Making a bootstrap see the offset charge of a Cooper-pair box with Josephson energy −2 cos φ

An island has H = 4(n − g)² + V in units of e²/2C, with V = −2 cos φ and offset charge g = 0.1. The phase has period 2π, and n = −i d/dφ counts Cooper pairs, with no cut-off. Bound the ground energy E₀.

Bounds, including those on ε and the shift, are rounded outwards (lower ones down, upper ones up). Gaps and percentages come from the printed numbers.

The charging energy is 4n² − 0.8n + 0.04. With u = exp(iφ), n − g has the same commutators as n, so squares alone can't prove more than the ground energy at g = 0. But charges are integers, which makes P = n(n − 1) nonnegative.

The bound that ignores the offset is min ε, where ε is the local energy of any exp F at g = 0. Take
  F = 0.36 cos φ
  ∂F = −0.36 sin φ
  ε = −0.2592 − 0.56 cos φ + 0.2592 cos 2φ
A sum of squares proves ε ≥ −0.67, so E₀ ≥ −0.67. With more harmonics,
  F = 0.44 cos φ − 0.02 cos 2φ
  ε = −0.3904 − 0.1696 cos φ + 0.0672 cos 2φ − 0.0704 cos 3φ + 0.0032 cos 4φ
Now ε ≥ −0.57, so E₀ ≥ −0.57. On the charge states −1, 0, 1, 2,
  H = [4.84, −1, 0, 0; −1, 0.04, −1, 0; 0, −1, 3.24, −1; 0, 0, −1, 14.44],
and the vector (0.19, 1, 0.28, 0.02) gives E₀ ≤ −0.4275.

Level L imposes ⟨O†O⟩ ≥ 0 on products of up to L of V's exponentials, or up to L − 1 and one charge, and ⟨O†PO⟩ ≥ 0 on products of up to L − 1. The duals are checked exactly. The gap is the distance to the best upper bound, relative to the shift E₀(g) − E₀(0) ≈ 0.0257.

L | free moments | lower bound without P | with P | gap | seconds
1 | 5 | −0.670 | −0.670 | 9.4 | 0.01
2 | 11 | −0.468 | −0.448 | 0.72 | 0.01
3 | 17 | −0.45569 | −0.43020 | 0.031 | 0.01
4 | 23 | −0.455158 | −0.429441 | 0.0011 | 0.02
5 | 29 | −0.45513923 | −0.42941394 | 3.6×10⁻⁵ | 0.04
6 | 35 | −0.455138624 | −0.429413056 | 1.1×10⁻⁶ | 0.05

A trial state with |n| ≤ 30 gives E₀ ≤ −0.429413027. At g = 0, the last bound without P and a similar trial state put E₀(0) in [−0.455138624, −0.455138604], so the shift lies in [0.025725548, 0.025725597]. At level 2 the heaviest term with P is about 0.64 O†PO, with O ≈ 1 − 0.2u⁻¹, rounded to tenths and without any smaller terms.

kept at level 4 (selected cases) | lower bound | part of the full gain
no P | −0.45516 | 0%
only ⟨P⟩ ≥ 0 | −0.45516 | 0%
⟨O†PO⟩ with up to one exponential | −0.43258 | 87.8%
⟨O†PO⟩ with up to two exponentials | −0.42957 | 99.5%
everything | −0.42945 | 100%

The last optimum without P has ⟨n⟩ = g and ⟨n(n − 1)⟩ = 0.0052, so ⟨P⟩ ≥ 0 by itself doesn't exclude it.

As the offset varies:

g | E₀, from level 4 and a trial state
0.2 | [−0.356810, −0.356779]
0.3 | [−0.2533690, −0.2533630]
0.4 | [−0.1537113, −0.1537102]
0.5 | [−0.1102491, −0.1102488]